Band bottom of a hexagonal array of antidots with plane group p31m

A particle in the infinite continuum has H = −∇²/(4π²) + V. The cell is spanned by two unit vectors 120° apart. With centres in fractional coordinates, V = 20 in discs of radius 0.07 centred at (0, 0.45), (0.45, 0) and (0.55, 0.55); V = 40 in discs of radius 0.1 centred at (0, 0.8), (0.2, 0.2) and (0.8, 0); and V = 0 elsewhere. Bound its least energy E₀.

Bounds are rounded outwards (lower ones down, upper ones up), and each term in a sum's upper bound is rounded up. Percentage widths come from the printed numbers.

The discs fill f = 3×π×0.07²/(√3/2) ≈ 0.053326 and 3×π×0.1²/(√3/2) ≈ 0.108828 of the cell. So ⟨V⟩ ≈ 5.4196, its variance is σ² ≈ 166.08, and 0 ≤ E₀ ≤ 5.42. Wave vectors are listed in the reciprocal basis, so exp(2πi G·r) is periodic for integers G = (h, j), and |G|² = (4/3)[h² + hj + j²]. The ground state is periodic, and every wave but the constant has kinetic energy t = |G|² ≥ 4/3. Temple's bound fails, since 4/3 doesn't exceed ⟨V⟩. Capping all those t at 4/3 lowers H to 4/3 + V minus 4/3 times the projector on the constant. So E is a lower bound if 4/3 + V − E is positive, with harmonic mean at least 4/3. At E = 0.2 that mean is 1/(0.053326/(4/3 + 19.8) + 0.108828/(4/3 + 39.8) + 0.837846/(4/3 − 0.2)) ≈ 1.343.

The Fourier coefficients are V(G) = Σ V f F S, where F = 2J₁(x)/x at x = 2π|G| × radius, and S is the mean of exp(−2πi G·r) over the centres. Let w sum |V(G)|² over a set of equivalent G, so that by Parseval the w total σ². Off the constant, H ≥ t, so by the Schur complement any E below 4/3 with Σ w/(t − E) ≤ ⟨V⟩ − E is a lower bound. Try E = −5.83, with F and w calculated from unrounded values:

G | count | t | x | F | S | w | w/(t + 5.83) ≤
(1, 0) | 6 | 4/3 | 0.51, 0.73 | 0.968, 0.936 | −0.301, 0.539 | 21.35 | 2.981
(1, 1) | 6 | 4 | 0.88, 1.26 | 0.906, 0.815 | −0.364 − 0.402i, −0.064 + 0.438i | 10.1644 | 1.035
(2, 0) | 6 | 16/3 | 1.02, 1.45 | 0.876, 0.759 | 0.873, −0.206 | 0.110 | 0.010
(2, 1) | 12 | 28/3 | 1.34, 1.92 | 0.791, 0.605 | −0.243 + 0.363i, −0.436 + 0.709i | 78.64 | 5.187
(3, 0) | 6 | 12 | 1.52, 2.18 | 0.737, 0.514 | −0.059, −0.206 | 1.54 | 0.087
(2, 2) | 6 | 16 | 1.76, 2.51 | 0.660, 0.393 | 0.642 + 0.075i, −0.436 + 0.709i | 10.12 | 0.464
(3, 1) | 12 | 52/3 | 1.83, 2.62 | 0.636, 0.357 | −0.410 − 0.690i, −0.064 + 0.438i | 2.24 | 0.097
(4, 0) | 6 | 64/3 | 2.03, 2.90 | 0.566, 0.258 | 0.539, 0.539 | 5.21 | 0.192

The remaining 36.7, or 22% of σ², has t ≥ 76/3 and adds at most 1.178. The total, 11.231, is under ⟨V⟩ − E ≥ 11.249, so E₀ ≥ −5.83, which is worse than 0.2, and even than min V.

Now keep all waves below t = Λ, and write [g] for a function's matrix in them. Schur's bound subtracts ([V²] − [V]²)/(Λ − E) from [V]. Capping the kinetic energy at Λ replaces [V] by [1/(Λ + V − E)]⁻¹ − Λ + E, since a positive g is at least [1/g]⁻¹. Either way, E is a lower bound if t plus that matrix has no eigenvalue below E.

waves | Λ | Ritz (upper) | Schur | capped | width/(⟨V⟩ − E₀) | time
1 | 4/3 | 5.42 | −9.68 | 0.20 | 120% | 5 ms
7 | 4 | 1.69 | −10.42 | 0.51 | 27% | 6 ms
19 | 28/3 | 1.42 | −6.75 | 0.83 | 14% | 8 ms
73 | 28 | 1.091 | 0.879 | 0.991 | 2.3% | 21 ms
199 | 76 | 1.067 | 1.029 | 1.037 | 0.69% | 0.1 s
595 | 676/3 | 1.0583 | 1.0516 | 1.0521 | 0.14% | 1.9 s

So 1.0521 ≤ E₀ ≤ 1.0583. From 73 waves on, the width falls about as Λ^−1.3. The Ritz state has kinetic energy 0.77, and 1.1% and 0.18% of its weight in the two sets of discs, which fill 5.3% and 11%.

Second-order perturbation theory has Σw/t ≈ 16.013 + 2.541 + 0.021 + 8.426 + 0.128 + 0.633 + 0.129 + 0.244, plus at most 1.449. Its energy, in [−24.17, −22.71], is provably too low.

At other strengths:

V scaled by | ⟨V⟩ | capped, one wave | E₀ from 199 waves
−1 | −5.42 | −38.82 | [−31.08, −30.62]
0.25 | 1.35 | 0.18 | [0.614, 0.621]
1 | 5.42 | 0.20 | [1.037, 1.067]
4 | 21.68 | 0.21 | [1.29, 1.40]